Ten strictly correlated electrons in an exponential cloud with an exponential core

In continuous three-dimensional space, ten electrons have a density ρ that is the sum of a part ∝ exp(−2r), holding 2, and a part ∝ exp(−r), holding 8. Pairs at distance d repel with w = exp(−d/5)/d. V is the least mean repulsion of any plan, a joint distribution of the 10 positions with density ρ.

Bounds on V are rounded outwards (lower ones down, upper ones up), and percentages come from the printed numbers unless stated otherwise.

A first bound uses only ∫r²ρ = 2·3 + 8·12 = 102. As Σ_{i<j} d² = 10Σ|r_i|² − |Σr_i|², the mean d² of the 45 pairs is at most (2/9)·102 ≈ 22.7, and since w is falling and convex in d², V is at least 45 times w at that d²: V ≥ 3.64.

Upper bounds. The mean number N(r) within r is 1, 2, … at r = 0.882, 1.26, 1.61, 1.96, 2.34, 2.76, 3.27, 3.95, 5.00. Cut ρ into 2000 thin shells of equal weight, deal them into 200 equally likely configurations, optimize each one's angles and rotate it at random. Placing electrons at N(r) = t, 1 + t, 2 + t, … for 0 < t < 1 gives V ≤ 6.7677, the zigzag t, 2 − t, 2 + t, 4 − t, 4 + t, … gives 6.7186, and annealing the deal gives 6.7099 (13 s).

Lower bounds. Suppose w ≥ g = u(r) + u(r′) + Σ_{l≤L} K_l(r, r′) P_l(cos θ) at all radii and mutual angles θ, where each kernel K_l is positive semidefinite. Summed over all pairs and self-pairs, its term is a sum of squared multipole moments, which average at least those of ρ (zero for l > 0). So V ≥ 9∫ρu + ½∬ρρK₀ − ½Σ∫ρK_l(r, r). A semidefinite program finds g in 18 radial splines, and interval arithmetic checks it everywhere, lowering it slightly where needed. Gaps to the best plan are relative to its repulsion:
L | unknowns | V ≥ | gap | time | g at r = r′ = 2.3
0 | 171 | 4.4305 | 34% | 4 s | 0.087
1 | 342 | 6.3876 | 4.8% | 6 s | 0.158 + 0.101 cos θ
2 | 513 | 6.6520 | 0.86% | 7 s | 0.182 + 0.138 cos θ + 0.043 P₂
3 | 684 | 6.6914 | 0.28% | 9 s | 0.193 + 0.158 cos θ + 0.066 P₂ + 0.016 P₃
4 | 855 | no gain | 0.28% | 12 s | 0.193 + 0.158 cos θ + 0.066 P₂ + 0.016 P₃
Terms of g under 0.0005 in size are left out.

So 6.6914 ≤ V ≤ 6.7099. What follows is uncertified. In the best plan, multipole fluctuations account for 15% of the unrounded gap (l = 1), 6% (l = 2) and 23% (l = 3). The rest is any other l, w − g on the plan's pairs, and discretization.

The bound's derivative approximates the Kantorovich potential v = δV/δρ; a trap −v would balance the repulsion. The last three columns are averages over the best plan, for an electron at r and for the count within r:
r | N(r) | ρ | v − v(7.2) | outward force | distance to nearest neighbour | count's variance
0.44 | 0.20 | 0.47 | 2.56 | 0.43 | 1.6 | 0.16
0.7 | 0.61 | 0.32 | 2.42 | 0.60 | 1.6 | 0.24
1.1 | 1.55 | 0.18 | 2.14 | 0.74 | 1.7 | 0.29
1.5 | 2.68 | 0.10 | 1.83 | 0.74 | 1.7 | 0.44
1.8 | 3.55 | 0.070 | 1.62 | 0.70 | 2.0 | 0.25
2.1 | 4.38 | 0.049 | 1.41 | 0.64 | 2.1 | 0.28
2.5 | 5.40 | 0.030 | 1.18 | 0.56 | 2.3 | 0.72
3 | 6.49 | 0.017 | 0.924 | 0.46 | 2.5 | 0.45
3.5 | 7.37 | 0.010 | 0.718 | 0.38 | 3.0 | 0.35
4.3 | 8.40 | 0.0044 | 0.465 | 0.27 | 3.5 | 0.72
5.7 | 9.38 | 0.0011 | 0.178 | 0.16 | 4.7 | 0.24
7.2 | 9.80 | 0.00024 | 0 | 0.089 | 6.0 | 0.16

How closely the rounded series for g follow w at r = r′ = 2.3 (rounded and not yet lowered, they can slightly exceed it):
θ | w | L = 1 | L = 2 | L = 4
15° | 1.477 | 0.256 | 0.354 | 0.418
30° | 0.662 | 0.245 | 0.328 | 0.376
45° | 0.399 | 0.229 | 0.290 | 0.318
60° | 0.274 | 0.209 | 0.246 | 0.257
75° | 0.204 | 0.184 | 0.201 | 0.202
90° | 0.160 | 0.158 | 0.161 | 0.160
105° | 0.132 | 0.132 | 0.129 | 0.131
120° | 0.113 | 0.108 | 0.108 | 0.113
150° | 0.093 | 0.071 | 0.089 | 0.092
180° | 0.087 | 0.057 | 0.087 | 0.085

Each program's dual is a relaxed pair distribution. In any plan 10 + 2⟨Σ_{i<j} P_l(cos θ)⟩ is a mean square, but these distributions need to keep it nonnegative only for l ≤ L:
l | L = 1 | L = 2 | L = 4 | plan
1 | 0.4 | 0.1 | 0.2 | 0.3
2 | −30 | 1.6 | 1.1 | 0.9
3 | 21 | −16 | 3 | 5
4 | 36 | 40 | 18 | 16
5 | −3 | −4 | 17 | 6
6 | −4 | 22 | 6 | 10

Some of the plan's configurations, as radii and angles from the outermost, with their repulsion before rounding:
5.0 at 0°, 4.9 at 99°, 4.7 at 96°, 2.4 at 69°, 2.4 at 132°, 2.3 at 130°, 1.6 at 52°, 1.5 at 49°, 1.5 at 118°, 0.34 at 116°: repulsion 6.67
5.7 at 0°, 4.5 at 100°, 4.0 at 91°, 2.8 at 73°, 2.5 at 137°, 2.2 at 130°, 1.7 at 52°, 1.4 at 42°, 1.2 at 114°, 0.52 at 105°: repulsion 6.72
5.8 at 0°, 4.4 at 102°, 3.6 at 86°, 2.9 at 74°, 2.7 at 135°, 2.1 at 134°, 1.8 at 51°, 1.3 at 41°, 1.1 at 114°, 0.64 at 106°: repulsion 6.74
7.8 at 0°, 3.6 at 100°, 3.5 at 90°, 3.3 at 80°, 2.6 at 132°, 2.0 at 44°, 1.9 at 140°, 1.5 at 43°, 0.88 at 105°, 0.75 at 94°: repulsion 6.68
7.2 at 0°, 3.7 at 102°, 3.4 at 86°, 3.2 at 75°, 3.0 at 123°, 2.1 at 146°, 1.9 at 37°, 1.2 at 51°, 0.93 at 114°, 0.84 at 98°: repulsion 6.69